Local energies of the spin-½ Ising–Heisenberg two-leg ladder

Each cell n ∈ ℤ has spins aₙ and bₙ of length ½ (ħ = 1), and

H = Σₙ [aᶻₙaᶻₙ₊₁ + bᶻₙbᶻₙ₊₁ + aₙ·bₙ].

Bound the ground-state energy per cell, e, by Barta's inequality with Jastrow functions.

Bounds are rounded outwards (lower ones down, upper ones and ⟨H⟩ up), but a fraction's decimal after ≈ is rounded to the nearest. Gaps come from the printed bounds.

Turning every aₙ by π about z leaves no positive off-diagonal element. The ground state is then nonnegative, so for any ψ > 0, e is an average of the local energy Hψ/ψ per cell over configurations, and at least its minimum. A pattern lists the sites in the order a₁, b₁, a₂, … and repeats.

For ψ = 1 the local energy is 0.75 on ↑↑, −0.25 on ↑↓, −1.25 on ↑↓↓↑, 1/12 on ↑↑↑↑↑↓, −7/12 on ↑↑↑↓↓↑ and −11/12 on ↑↓↑↓↓↑, and a search of all patterns finds nothing lower than −1.25.

For ψ = Πₙ u^(2 bᶻₙaᶻₙ₊₁), lowering aᶻₙ and raising bᶻₙ multiplies ψ by u^(−2bᶻₙ₋₁ + 2aᶻₙ₊₁) (with the values before the move).

pattern | local energy | at u = 3/2
↑↑ | 0.75 | 0.7500
↑↓ | 0.25 − 0.5u² | −0.8750
↑↑↑↓ | −0.25 | −0.2500
↑↓↓↑ | −0.75 − 0.5u⁻² | −0.9722
↑↓↑↓↓↑ | −0.75 − (1/6)u⁻² | −0.8241

Each piece of the local energy depends on at most four consecutive spins, so a configuration is a path through overlapping words, and the lowest is a cycle. The table shows a few, including the lowest from a search of them all, the pattern ↑↓↓↑, so e ≥ −35/36 ≈ −0.9722.

For ψ = Πₙ u^(2 (aᶻₙaᶻₙ₊₁ + bᶻₙbᶻₙ₊₁)) v^(2 bᶻₙaᶻₙ₊₁), lowering aᶻₙ and raising bᶻₙ multiplies ψ by u^(−2aᶻₙ₋₁ + 2bᶻₙ₋₁ − 2aᶻₙ₊₁ + 2bᶻₙ₊₁) v^(−2bᶻₙ₋₁ + 2aᶻₙ₊₁).

pattern | local energy | at u = 13/15, v = 7/6
↑↑ | 0.75 | 0.7500
↑↓ | 0.25 − 0.5u⁻⁴v² | −0.9563
↑↑↑↓ | −0.25 | −0.2500
↑↓↓↑ | −0.75 − 0.5u⁴v⁻² | −0.95725
↑↓↑↓↓↑ | −0.75 − (1/6)u⁴v⁻² | −0.8191

With words of six spins, the search finds no cycle below the pattern ↑↓↓↑, so e ≥ −0.9573.

For ψ = Πₙ u^(2 (aᶻₙaᶻₙ₊₁ + bᶻₙbᶻₙ₊₁ + bᶻₙaᶻₙ₊₂)) v^(2 (aᶻₙbᶻₙ₊₁ + bᶻₙaᶻₙ₊₁)), lowering aᶻₙ and raising bᶻₙ multiplies ψ by u^(−2bᶻₙ₋₂ − 2aᶻₙ₋₁ + 2bᶻₙ₋₁ − 2aᶻₙ₊₁ + 2bᶻₙ₊₁ + 2aᶻₙ₊₂) v^(2aᶻₙ₋₁ − 2bᶻₙ₋₁ + 2aᶻₙ₊₁ − 2bᶻₙ₊₁).

pattern | local energy | at u = 9/10, v = 9/8
↑↑ | 0.75 | 0.7500
↑↓ | 0.25 − 0.5u⁻²v⁴ | −0.7388
↑↑↑↓ | −0.25u² | −0.2025
↑↑↓↓ | −0.25 | −0.2500
↑↓↓↑ | −0.75 − 0.5u⁶v⁻⁴ | −0.9159
↑↓↑↓↓↑ | −0.75 − (1/6)u²v⁻⁴ | −0.8343
↑↓↑↓↑↓↓↑↓↑↓↑ | −5/12 − (1/6)u⁻⁶v⁴ | −0.91901

With words of eight spins, the search finds no cycle below the pattern ↑↓↑↓↑↓↓↑↓↑↓↑, so e ≥ −0.9191.

A matrix-product state of bond dimension 32 gives e ≤ −0.886. Each row below optimizes one factor for every product of z components of its type and of even degree. Distances count places in the order above. The factors printed above were simplified, so a row of the same type can do better. A gap is the distance to −0.886 as a fraction of |e| ≈ 0.886.

products | factors | e ≥ | gap | some lowest patterns | ⟨H⟩ in ψ | time
pairs, distance ≤ 1 | 2 | −0.9572 | 8.0% | ↓↑, ↑↓↓↑ | −0.207 | 0.01 s
pairs, distance ≤ 2 | 4 | −0.9572 | 8.0% | ↓↑, ↑↓↓↑ | −0.319 | 0.01 s
pairs, distance ≤ 3 | 6 | −0.917 | 3.5% | ↑↓↓↑, ↑↓↑↓↑↓↓↑↓↑↓↑ | −0.312 | 0.01 s
pairs, distance ≤ 4 | 8 | −0.917 | 3.5% | ↑↓↓↑, ↑↓↑↓↓↑↓↑, ↑↓↑↓↑↓↓↑↓↑↓↑ | −0.311 | 0.01 s
pairs, distance ≤ 5 | 10 | −0.907 | 2.4% | ↑↓↓↑, ↑↓↑↓↑↓↓↑, ↑↓↑↓↓↑↓↑ | −0.311 | 0.06 s
pairs, distance ≤ 6 | 12 | −0.907 | 2.4% | ↑↓↓↑, ↑↓↑↓↑↓↓↑, ↑↓↑↓↓↑↓↑ | not computed | 0.2 s
degree ≤ 4, distance ≤ 3 | 8 | −0.917 | 3.5% | ↑↓↓↑, ↑↓↑↓↓↑↓↑, ↑↓↑↓↑↓↓↑↓↑↓↑ | −0.312 | 0.01 s
degree ≤ 4, distance ≤ 4 | 16 | −0.917 | 3.5% | ↑↓↓↑, ↑↓↑↓↓↑↓↑, ↑↓↑↓↑↓↓↑↓↑↓↑ | −0.291 | 0.02 s

So local energies and that state give −0.907 ≤ e ≤ −0.886. The lower bound comes from the optimized factors of the row “pairs, distance ≤ 5”, by a separate certificate that is not printed. For comparison, locally translation-invariant density matrices on eight spins give e ≥ −0.904 (0.2 s). Altogether, with those density matrices, −0.904 ≤ e ≤ −0.886.